The third electron miniband of a CdZnSe/ZnSe superlattice with eight layers in 19.5 nm

At zero in-plane momentum, an electron's envelope u(z) has H = −(d/dz) p (d/dz) + V, with p = (38.1/m) meV nm² for a relative mass m. These model layers repeat without end:

layer | material | d (nm) | V (meV) | m
1 | ZnSe | 1.5 | 250 | 0.16
2 | Cd0.3Zn0.7Se | 3.5 | 0 | 0.14
3 | ZnSe | 1.5 | 250 | 0.16
4 | Cd0.3Zn0.7Se | 3.5 | 0 | 0.14
5 | Cd0.15Zn0.85Se | 1.5 | 120 | 0.15
6 | ZnSe | 1.5 | 250 | 0.16
7 | Cd0.3Zn0.7Se | 5 | 0 | 0.14
8 | Cd0.15Zn0.85Se | 1.5 | 120 | 0.15

Enclose miniband 3 for all Bloch vectors, in meV.

All bounds are rounded outwards (lower ones down, upper ones up). Widths, gaps and percentages come from the printed bounds.

A free (Neumann) cut lets u jump, so it can only lower the levels. A hard (Dirichlet) one forces u = 0, and can only raise them. Neither leaves any dependence on the Bloch vector. Cutting all eight interfaces leaves boxes with levels V + p(jπ/d)², from j = 0 if free and j = 1 if hard. Here p ≈ 238.13, 272.14, 238.13, 272.14, 254.0, 238.13, 272.14, 254.0 and pπ²/d² ≈ 1045, 219.3, 1045, 219.3, 1114, 1045, 107.4, 1114. Rounded outwards, the free levels start 0, 0, 0, 107 and the hard ones 108, 220, 220, 430.

Cutting through the middles of layers 1, 3 and 6 leaves three wells.

between layers | lowest free levels ≥ | lowest hard levels ≤
1 and 3 | 56.3, 233.2 | 110.2, 441.6
3 and 6 | 56.4, 195.3 | 82.6, 304.7
6 and 1 | 38.3, 143.1 | 52.2, 200.7

Sorted, these put miniband 3 in [56.4, 110.2] and miniband 4 above 143.1, which proves a gap between them.

Each level is certified by a count. A layer's solution with end values u and w gives ⟨H − E⟩ = a(u² + w²) − 2buw, where q = √(|E − V|/p), a = pq cot qd and b = pq/sin qd (hyperbolic if E < V). Adding these forms gives an exact Schur complement, a cyclic matrix in which neighbouring interfaces couple by −b (the last by +b if u is antiperiodic). So the levels below E number Σ ⌊qd/π⌋, over layers with E > V, plus that matrix's negative pivots (Wittrick–Williams).

By Floquet theory the bottom of miniband 3 is the third periodic level. At E = 84.9, with p and q unrounded in the later columns:

layer | E − V | q | qd | a | b
1 | −165.1 | 0.8327 | 1.249 | 233.818 | 123.922
2 | 84.9 | 0.5585 | 1.955 | −61.436 | 163.949
3 | −165.1 | 0.8327 | 1.249 | 233.818 | 123.922
4 | 84.9 | 0.5585 | 1.955 | −61.436 | 163.949
5 | −35.1 | 0.3717 | 0.558 | 186.530 | 160.867
6 | −165.1 | 0.8327 | 1.249 | 233.818 | 123.922
7 | 84.9 | 0.5585 | 2.793 | −417.859 | 444.647
8 | −35.1 | 0.3717 | 0.558 | 186.530 | 160.867

From the interface before layer 1, the diagonal is 420.348, 172.382, 172.382, 172.382, 125.094, 420.348, −184.041, −231.329 and the corner entry −160.867. These rounded entries have pivots 420, 136, −25.5, 775, 90.4, 134, −299, 4.3, of the same signs as the exact ones, so the count is 0 + 2 = 2 and the bottom is above 84.9.

The top of miniband 3 is the third antiperiodic level. At E = 87.3:

layer | E − V | q | qd | a | b
1 | −162.7 | 0.8266 | 1.240 | 232.82 | 124.35
2 | 87.3 | 0.5664 | 1.982 | −67.27 | 168.18
3 | −162.7 | 0.8266 | 1.240 | 232.82 | 124.35
4 | 87.3 | 0.5664 | 1.982 | −67.27 | 168.18
5 | −32.7 | 0.3588 | 0.538 | 185.38 | 161.43
6 | −162.7 | 0.8266 | 1.240 | 232.82 | 124.35
7 | 87.3 | 0.5664 | 2.832 | −481.70 | 505.76
8 | −32.7 | 0.3588 | 0.538 | 185.38 | 161.43

From the interface before layer 1, the diagonal is 418.20, 165.55, 165.55, 165.55, 118.11, 418.20, −248.88, −296.32 and the corner entry 161.43. These rounded entries have pivots 418, 129, −54.4, 450, 55.2, −53.9, 38.1, −487, of the same signs as the exact ones, so the count is 0 + 3 = 3 and the top is below 87.3.

Bisecting on the same count gives the levels for each choice of cut:

cut at | bottom ≥ | top ≤ | excess over the last row's width | time
every interface | 0 | 220 | 9302% | –
every barrier | 56.4 | 110.2 | 2199% | 0.4 s
middle of layer 1 only | 78.0 | 98.1 | 759% | 0.1 s on average
middle of layer 2 only | 78.1 | 161.0 | 3443% | –
middle of layer 3 only | 66.6 | 91.5 | 964% | –
middle of layer 4 only | 62.8 | 158.9 | 4007% | –
middle of layer 5 only | 80.8 | 101.4 | 780% | –
middle of layer 6 only | 84.49 | 87.69 | 37% | –
middle of layer 7 only | 63.2 | 150.4 | 3626% | –
middle of layer 8 only | 84.16 | 87.62 | 48% | –
no cut | 84.91 | 87.25 | – | 0.1 s

The free cut in layer 3 loses about 18 at the bottom. Adding γu² just after it and subtracting γu² just before it changes nothing in the uncut crystal, but makes the bound 82.06 at γ = −360, 84.91 at γ = −720 and 82.34 at γ = −1400 meV nm. These γ are chosen from the uncut crystal's edge state, as about half, once and twice its p(du/dz)/u ≈ −720 there.

With no cut, the bottom is also at most 84.92 and the top at least 87.24, so the width lies in [2.32, 2.34]. Miniband 2 ends in [62.82, 62.83], so the gap below lies in [22.08, 22.10]. Miniband 4 starts in [162.04, 162.05], so the gap above lies in [74.79, 74.81].